Casimir bounds for Mn₁₂ as a 12-site fragment of the square lattice

Sites 1, 2, 3, 4, 6, 9, 11, 12 are Mn²⁺ (s = 5/2); sites 5, 7, 8, 10 are Mn³⁺ (s = 2). H = Σ J Sᵢ·Sⱼ over 15 bonds (model values, cm⁻¹):
J = 20 on 7–8
J = 4 on 1–2, 1–6, 2–3, 3–4, 4–9, 11–12
J = −4 on 2–7, 3–8, 5–6, 6–7, 7–11, 8–9, 8–12, 9–10
Bound E₀, the lowest of its 1.0×10⁹ energies, by splitting H into solvable pieces.

Bounds, including those in the coupled state's steps, are rounded outwards (lower ones down, upper ones up). Gaps, the slack and its shares come from the printed numbers.

If H is a sum of pieces, E₀ is at least the sum of their lowest eigenvalues. S(A) sums the spins on the sites A, so S(A)² = Σ s(s+1) + 2Σ Sᵢ·Sⱼ. Two such spins of sizes a and b, coupled to c (written a ⊗ b → c), have S(A)·S(B) = [c(c+1) − a(a+1) − b(b+1)]/2. Images are under (1 4)(2 3)(5 10)(6 9)(7 8)(11 12).

Minimizing each bond, E₀ ≥ −6×4×(5/2)×(5/2 + 1) − 8×4×2×(5/2) − 20×2×(2 + 1) = −490. That would need S₁·S(2,6) = −2×8.75 = −17.5, below its minimum −15.

A star is a site with some of its neighbours. A linear program shares the couplings among stars:
  4 S₁·S(2,6) ≥ −4×(5/2)×(5 + 1) = −60; likewise S₄·S(3,9)
  4 S₂·S₃ ≥ −4×(5/2)×(5/2 + 1) = −35
  −4 S₂·S₇ ≥ −4×(5/2)×2 = −20; likewise S₃·S₈
  −4 S₅·S₆ ≥ −4×2×(5/2) = −20; likewise S₉·S₁₀
  −4 S₆·S₇ ≥ −4×(5/2)×2 = −20; likewise S₈·S₉
  20 S₇·S₈ ≥ −20×2×(2 + 1) = −120
  −4 S₇·S₁₁ ≥ −4×2×(5/2) = −20; likewise S₈·S₁₂
  4 S₁₁·S₁₂ ≥ −4×(5/2)×(5/2 + 1) = −35
So E₀ ≥ −2×60 − 35 − 2×20 − 2×20 − 2×20 − 120 − 2×20 − 35 = −470. Bicliques such as S(1,7)·S(2,6) gain nothing.

Any state's mean energy bounds E₀ from above. A collinear state with 2, 4, 5, 6, 7, 11 down satisfies every bond and gives −80 − 6×25 − 8×20 = −390. In a coupled state Sᵢ acts as gᵢS(A) (projection theorem), with g = 1 at first. Joining A to B adds the energy K times the product S(A)·S(B), where K = Σ J gᵢgⱼ over the bonds between them:
  Align S(2,5,6) to 7: g = 2/7 for s = 2 and 5/14 for s = 5/2, inner bonds −4×5 = −20.
  Align S(3,9,10) to 7: g = 2/7 for s = 2 and 5/14 for s = 5/2, inner bonds −4×5 = −20.
  Align S(7,11) to 9/2: g = 4/9 for s = 2 and 5/9 for s = 5/2, inner bonds −4×5 = −20.
  Align S(8,12) to 9/2: g = 4/9 for s = 2 and 5/9 for s = 5/2, inner bonds −4×5 = −20.
  S₁ with S(2,5,6), 5/2 ⊗ 7 → 9/2: product (24.75 − 8.75 − 56)/2 = −20, K = 2×4×(5/14) = 20/7, energy −400/7; g scales by (8.75 − 20)/24.75 = −5/11 and 16/11.
  S(1,2,5,6) with S(7,11), 9/2 ⊗ 9/2 → 9: product (90 − 24.75 − 24.75)/2 = 20.25, K = −2×4×(4/9)×(40/77) = −1280/693, energy −2880/77; g scales by 1/2 and 1/2.
  S(1,2,5,6,7,11) with S(8,12), 9 ⊗ 9/2 → 9/2: product (24.75 − 90 − 24.75)/2 = −45, K = 20×(2/9)×(4/9) + 4×(5/18)×(5/9) = 70/27, energy −350/3; g scales by (90 − 45)/24.75 = 20/11 and −9/11.
  S(1,2,5,6,7,8,11,12) with S₄, 9/2 ⊗ 5/2 → 7: product (56 − 24.75 − 8.75)/2 = 11.25, K = 0, energy 0; g scales by (24.75 + 11.25)/56 = 9/14 and 5/14.
  S(1,2,4…8,11,12) with S(3,9,10), 7 ⊗ 7 → 0: product (0 − 56 − 56)/2 = −56, K = 4×(1800/5929)×(5/14) + 2×4×(5/14)×(5/14) − 2×4×(−18/77)×(5/14) > 2.1220, energy < −118.83.
So E₀ ≤ −4×20 − 400/7 − 2880/77 − 350/3 − 118.83 < −410.04, with S = 0.

method | certified E₀ | relative gap to −427.51
15 bonds | ≥ −490.00 | 15%
+ 42 stars | ≥ −470.00 | 9.9%
+ 4 bicliques | ≥ −470.00 | 9.9%
+ mixtures of S(A)², S(B)², S(A)·S(B) on pairs, ≤ 6 connected sites, stars or bicliques (0.3 s) | ≥ −470.00 | 9.9%
SDP, ⟨O†O⟩ ≥ 0 for O linear in the spins (36 moments, <0.1 s) | ≥ −561.87 | 31%
SDP, O quadratic (1167 moments, 1 s) | ≥ −428.32 | 0.19%
collinear | ≤ −390.00 | 8.8%
coupled | ≤ −410.04 | 4.1%
matrix-product state (80 multiplets kept, S = 0, 2 s) | ≤ −427.51 | 0

Uncertified ⟨Sᵢ·Sⱼ⟩, averaged over images, in the matrix-product state (coupled state in brackets): −7.08 (−7.14) on 1–2, −7.34 (−7.14) on 1–6, −7.08 (−6.07) on 2–3, 4.59 (4.68) on 2–7, 4.91 (5.00) on 5–6, 4.60 (4.68) on 6–7, −5.15 (−4.44) on 7–8, 4.59 (5.00) on 7–11, −7.82 (−6.94) on 11–12. The last split's slack, −427.51 + 470 = 42.49, divides among its pieces by how far their means in that state (from unrounded correlations) exceed their minima:
piece | mean | minimum | share with images
20 S₇·S₈ | −103 | −120 | 40%
4 S₂·S₃ | −28.3 | −35 | 16%
4 S₁·S(2,6) | −57.7 | −60 | 11%
4 S₁₁·S₁₂ | −31.3 | −35 | 9%
−4 S₂·S₇ | −18.4 | −20 | 8%
−4 S₆·S₇ | −18.4 | −20 | 8%
−4 S₇·S₁₁ | −18.4 | −20 | 8%
−4 S₅·S₆ | −19.65 | −20 | 2%
Rounding makes the shares total 102%.